Which solvable potential comes closest to the exponential well?

In the continuum in three dimensions, H = −∇² + V(r) (ħ = 1, mass ½), with V(r) = −150e^(−r). With n radial nodes, bound the levels (n = 0, ℓ = 1), (n = 1, ℓ = 0), (n = 0, ℓ = 2) and (n = 1, ℓ = 1) by pointwise comparison with solvable potentials. Errors, in brackets, are relative to the binding energy.

Bounds are rounded outwards (lower ones down, upper ones up). Errors and the gap come from the printed numbers.

Let U be V plus the centrifugal term. If U − W ≥ c everywhere, min–max puts each level above c plus W's level, and U − W ≤ c puts it below. Each c is proved in interval arithmetic, for rounded parameters. Only some of the forms tried are listed. On each side the last is the best, leaving aside any that barely improves on a simpler one. Errors are measured from the middle of the node count's interval.

For n = 0, ℓ = 1, U = −150e^(−r) + 2/r², and a validated node count gives −69.863 < E < −69.862.
- The Coulomb form, W = s(s − 1)/r² − b/r, has the level −b²/(2n + 2s)². With s = 2 and b = 18.4: W = 2/r² − 18.4/r and U − W ≥ −54.8, tightest at r ≈ 0.44. Adding −(18.4/4)² ≈ −21.16 gives E ≥ −76.0 (8.8%).
- The Pöschl–Teller form, W = α²s(s − 1)/sinh²(αr) − α²b(b + 1) sech²(αr), has the level −α²(b − s − 2n)² if b > s + 2n. With α = 1.5, s = 1.86 and b = 5.32: W = 3.5991/sinh²(1.5r) − 75.6504 sech²(1.5r) and U − W ≥ −43.373, tightest at r ≈ 0.28 and 0.63. Adding −(1.5·3.46)² ≈ −26.936 gives E ≥ −70.31 (0.64%).
- From below, the search found no gain from moving s away from 2 in the Coulomb form.
- The oscillator form, W = s(s − 1)/r² + b²r², has the level b(4n + 2s + 1). With s = 2 and b = 9.23: W = 2/r² + 85.1929r² and U − W ≤ −112.21, tightest at r ≈ 0.52. Adding 9.23·5 ≈ 46.15 gives E ≤ −66.0 (5.5%).
- Pöschl–Teller, with α = 1, s = 2 and b = 10.5: W = 2/sinh²(r) − 120.75 sech²(r) and U − W ≤ 4.65, tightest at r ≈ 0.52. Adding −(1·8.5)² ≈ −72.25 gives E ≤ −67.6 (3.2%).
- The trigonometric Rosen–Morse form, W = s(s − 1)α²/sin²(αr) − bα cot(αr), has the level −b²/(2n + 2s)² + α²(n + s)² inside a wall at π/α. With α = 1.8, s = 2.63 and b = 23: W = 13.889556/sin²(1.8r) − 41.4 cot(1.8r) and U − W ≤ −72.344, tightest at r ≈ 0.28 and 0.67. Adding 4.734² − (23/5.26)² ≈ 3.291 gives E ≤ −69.05 (1.2%).
- From above, the search found no gain from moving s away from 2 in the oscillator form.
The gap is 1.8%. This is how far the two best curves lie from U:
r | 0.19 | 0.32 | 0.49 | 0.7 | 0.94
probability inside r | 2% | 15% | 50% | 85% | 98%
Pöschl–Teller, below | 1.42 | 0.09 | 0.22 | 0.09 | 2.14
trigonometric Rosen–Morse, above | 3.49 | 0.12 | 0.44 | 0.09 | 3.12

For n = 1, ℓ = 0, U = −150e^(−r), and a validated node count gives −57.74 < E < −57.73.
- Coulomb, with s = 1 and b = 18.3: W = −18.3/r and U − W ≥ −55.03, tightest at r ≈ 0.43. Adding −(18.3/4)² ≈ −20.93 gives E ≥ −76.0 (32%).
- Pöschl–Teller, with α = 1.6, s = 0.93 and b = 5.38: W = −0.166656/sinh²(1.6r) − 87.870464 sech²(1.6r) and U − W ≥ −43.99, tightest at r ≈ 0.12 and 0.76. Adding −(1.6·2.45)² ≈ −15.37 gives E ≥ −59.4 (2.9%).
- Oscillator, with s = 1 and b = 7.5: W = 56.25r² and U − W ≤ −102, tightest at r ≈ 0.68. Adding 7.5·7 ≈ 52.50 gives E ≤ −49.5 (14%).
- Pöschl–Teller, with α = 0.95, s = 1 and b = 10.7: W = −112.983975 sech²(0.95r) and U − W ≤ 0.66, tightest at r ≈ 0.61. Adding −(0.95·7.7)² ≈ −53.51 gives E ≤ −52.8 (8.5%).
- Trigonometric Rosen–Morse, with α = 2, s = 1.62 and b = 15.9: W = 4.0176/sin²(2r) − 31.8 cot(2r) and U − W ≤ −72.3, tightest at r ≈ 0.15 and 0.83. Adding 5.24² − (15.9/5.24)² ≈ 18.25 gives E ≤ −54.0 (6.5%).

For n = 0, ℓ = 2, U = −150e^(−r) + 6/r², and a validated node count gives −52.968 < E < −52.967.
- Coulomb, with s = 3 and b = 30: W = 6/r² − 30/r and U − W ≥ −32.33, tightest at r ≈ 0.61. Adding −(30/6)² ≈ −25.00 gives E ≥ −57.4 (8.4%).
- Pöschl–Teller, with α = 1.2, s = 2.78 and b = 6.91: W = 7.125696/sinh²(1.2r) − 78.707664 sech²(1.2r) and U − W ≥ −28.673, tightest at r ≈ 0.40 and 0.82. Adding −(1.2·4.13)² ≈ −24.562 gives E ≥ −53.24 (0.51%).
- Kratzer, with s = 5.56 and b = 95.3: W = 25.3536/r² − 95.3/r and U − W ≤ 22.8, tightest at r ≈ 0.57 and 2.4. Adding −(95.3/11.12)² ≈ −73.45 gives E ≤ −50.6 (4.5%).
- Pöschl–Teller, with α = 0.92, s = 3 and b = 10.8: W = 5.0784/sinh²(0.92r) − 107.865216 sech²(0.92r) and U − W ≤ 0.22, tightest at r ≈ 0.67 and 9.2. Adding −(0.92·7.8)² ≈ −51.49 gives E ≤ −51.2 (3.3%).
- Trigonometric Rosen–Morse, with α = 1.2, s = 3.92 and b = 39.4: W = 16.482816/sin²(1.2r) − 47.28 cot(1.2r) and U − W ≤ −49.468, tightest at r ≈ 0.43 and 0.84. Adding 4.704² − (39.4/7.84)² ≈ −3.128 gives E ≤ −52.59 (0.71%).

For n = 1, ℓ = 1, U = −150e^(−r) + 2/r², and a validated node count gives −44.298 < E < −44.297.
- Coulomb, with s = 2 and b = 29.9: W = 2/r² − 29.9/r and U − W ≥ −32.49, tightest at r ≈ 0.60. Adding −(29.9/6)² ≈ −24.83 gives E ≥ −57.4 (30%).
- Pöschl–Teller, with α = 1.2, s = 1.82 and b = 7.35: W = 2.149056/sinh²(1.2r) − 88.3764 sech²(1.2r) and U − W ≥ −27.169, tightest at r ≈ 0.26 and 1.0. Adding −(1.2·3.53)² ≈ −17.944 gives E ≥ −45.12 (1.9%).
- Kratzer, with s = 4.9 and b = 90.2: W = 19.11/r² − 90.2/r and U − W ≤ 21.04, tightest at r ≈ 0.52 and 2.5. Adding −(90.2/11.8)² ≈ −58.43 gives E ≤ −37.3 (16%).
- Pöschl–Teller, with α = 0.87, s = 2 and b = 11.3: W = 1.5138/sinh²(0.87r) − 105.201531 sech²(0.87r) and U − W ≤ 0.23, tightest at r ≈ 0.75 and ∞. Adding −(0.87·7.3)² ≈ −40.34 gives E ≤ −40.1 (9.5%).
- Trigonometric Rosen–Morse, with α = 1.3, s = 2.87 and b = 31.6: W = 9.070061/sin²(1.3r) − 41.08 cot(1.3r) and U − W ≤ −51.54, tightest at r ≈ 0.28 and 1.0. Adding 5.031² − (31.6/7.74)² ≈ 8.643 gives E ≤ −42.8 (3.4%).

By these comparisons, the step from (n = 0, ℓ = 1) up to (n = 1, ℓ = 0) is between 9.6 and 16.4, which proves their order.